Cutting a 12-site piece of the triangular lattice into fragments: lower bounds in the Hubbard model

The sites, with one orbital each, lie on a triangular grid:

       1
 2   3   4   5   6
   7   8   9  10  11
            12

The 21 nearest-neighbour bonds are 2–3–4–5–6, 7–8–9–10–11, 1–3, 1–4, 2–7, 3–7, 3–8, 4–8, 4–9, 5–9, 5–10, 6–10, 6–11, 9–12 and 10–12. The Hamiltonian is H = −Σ tᵢⱼhᵢⱼ + U Σ nᵢ↑nᵢ↓, where hᵢⱼ = Σσ (c†ᵢσ cⱼσ + h.c.) hops along a bond. The hopping tᵢⱼ is −0.5 on 3–7 and 6–10, and −1 on the other bonds, with U = 12.

We bound E₀, the lowest energy of this finite lattice model with 13 electrons, using interacting pieces of at most six sites.

Bounds are rounded outwards (lower ones down, upper ones up, after a tiny safety margin that can shift even round values). Gaps and percentages come from the printed numbers.

From above, the best determinant found gives 7.338 and a Lanczos vector of spin 1/2 over 731,808 determinants gives E₀ ≤ 5.632, with a hopping energy of −9.26. For a lower bound, put xᵢ = nᵢ − 1 and qᵢ = xᵢ²/2. Since Σxᵢ = 1, the on-site terms equal 12Σqᵢ + 6, and any multiple μ(Σxᵢ − 1) can be subtracted. If H is cut into pieces, E₀ is at least the sum of their lowest eigenvalues, each taken over all electron numbers N and spins S (Anderson's bound).

Start with the triangles. Each term is shared equally among those of the 10 pieces that contain it. Here μ = 2.4, which leaves a constant of 8.4. Like pieces share a row.

piece | how many | N, S | energy ≥
h₁₃ + h₁₄ + 0.5h₃₄ + 12q₁ + 3(q₃ + q₄) − 2.4x₁ − 0.6(x₃ + x₄) | 2 | 3, 1/2 | −0.836
h₂₃ + h₂₇ + 0.25h₃₇ + 12q₂ + 3q₃ + 6q₇ − 2.4x₂ − 0.6x₃ − 1.2x₇ | 2 | 3, 1/2 | −0.740
0.5(h₃₄ + h₃₈ + h₄₈) + 3(q₃ + q₄) + 4q₈ − 0.6(x₃ + x₄) − 0.8x₈ | 2 | 3, 1/2 | −0.436
0.25h₃₇ + 0.5h₃₈ + h₇₈ + 3q₃ + 6q₇ + 4q₈ − 0.6x₃ − 1.2x₇ − 0.8x₈ | 2 | 3, 1/2 | −0.803
h₄₅ + 0.5(h₄₉ + h₅₉) + 3(q₄ + q₉) + 4q₅ − 0.6(x₄ + x₉) − 0.8x₅ | 2 | 3, 1/2 | −1.058

So E₀ ≥ 8.4 − 2×0.836 − 2×0.740 − 2×0.436 − 2×0.803 − 2×1.058 = 0.654. The pieces' ground states disagree: ⟨h₃₄⟩ is −1.10 in {3, 4, 8} but −0.06 in {1, 3, 4} (the symmetry-averaged trial state has −0.47), and ⟨q₅⟩ is 0.017 in {5, 9, 10} but 0.094 in {4, 5, 9} (the trial state has 0.067). Moving a little of a term to the piece where it contributes the higher energy raises the sum.

The next table tunes the shares, then adds a free-electron piece that spans the whole graph (its minimum is −Σ|one-electron levels|), and then lets overlapping pieces trade terms Sᵢ·Sⱼ, xᵢxⱼ and longer hops that cancel in the sum. Each entry has its own tuned μ. A piece that lies inside a larger one is dropped.

pieces | how many | sites in each | equal | tuned | free piece | trades | gap/hopping energy | seconds
bonds | 21 | 2 | −7.64 | −7.26 | −2.05 | −2.05 | 83% | 1.2
stars (a site and its neighbours) | 6 | 5–6 | 3.98 | 4.91 | 4.91 | 5.00 | 6.8% | 9.7
connected triples | 42 | 3 | −2.09 | 1.64 | 1.64 | 1.91 | 40% | 5.3
triangles | 10 | 3 | 0.67 | 1.55 | 1.56 | 1.61 | 43% | 0.6
connected sets of four | 77 | 4 | −0.49 | 3.76 | 3.76 | 3.94 | 18% | 64
fused triangles (joined in pairs where they share a bond) | 9 | 4 | 2.25 | 3.68 | 3.68 | 3.74 | 20% | 1.7

For the stars, the three steps remove 56%, 0% and 5% of the equal shares' gap.

Here is a whole certificate on the stars, with the shares from the column “tuned” rounded. Here μ = 3.19, which leaves a constant of 9.19. Copies are images under the symmetry (1↔12, 2↔11, 3↔10, 4↔9, 5↔8, 6↔7). A piece's slack is its mean in the symmetry-averaged trial state less its bound.

piece | copies | N, S | energy ≥ | slack
0.7h₁₃ + 0.27h₁₄ + h₂₃ + h₂₇ + h₇₈ + 0.54h₃₄ + 0.5h₃₇ + 0.64h₃₈ + 0.34h₄₈ + 5.97q₁ + 12q₂ + 9.37q₃ + 2.17q₄ + 11.97q₇ + 5.43q₈ − 1.72x₁ − 3.19x₂ − 2.68x₃ − 0.53x₄ − 3.18x₇ − 1.82x₈ | 2 | 7, 1/2 | −1.253 | 0.152
0.3h₁₃ + 0.73h₁₄ + 0.46h₃₄ + 0.36h₃₈ + 0.59h₄₅ + 0.49h₄₈ + 0.5h₄₉ + 0.17h₅₉ + 0.41h₈₉ + 6.03q₁ + 2.62q₃ + 7.25q₄ + 2.73q₅ + 3.79q₈ + 2.56q₉ − 1.47x₁ − 0.51x₃ − 2.01x₄ − 0.59x₅ − 0.77x₈ − 0.65x₉ | 2 | 6, 0 | −0.896 | 0.212
0.01(q₃ + q₄ + q₉) + 0.03q₇ + 0.05q₈ − 0.01(x₇ + x₈) | 2 | 5, several spins | −0.001 | 0.007

So E₀ ≥ 9.19 − 2×1.253 − 2×0.896 − 2×0.001 = 4.890. The slacks of all copies add up to 0.742, which is this certificate's gap, and 57% of that lies in the piece on {1, 3, 4, 5, 8, 9} and its image. The best entry in the table of all the cuts gives 5.00 ≤ E₀ ≤ 5.632.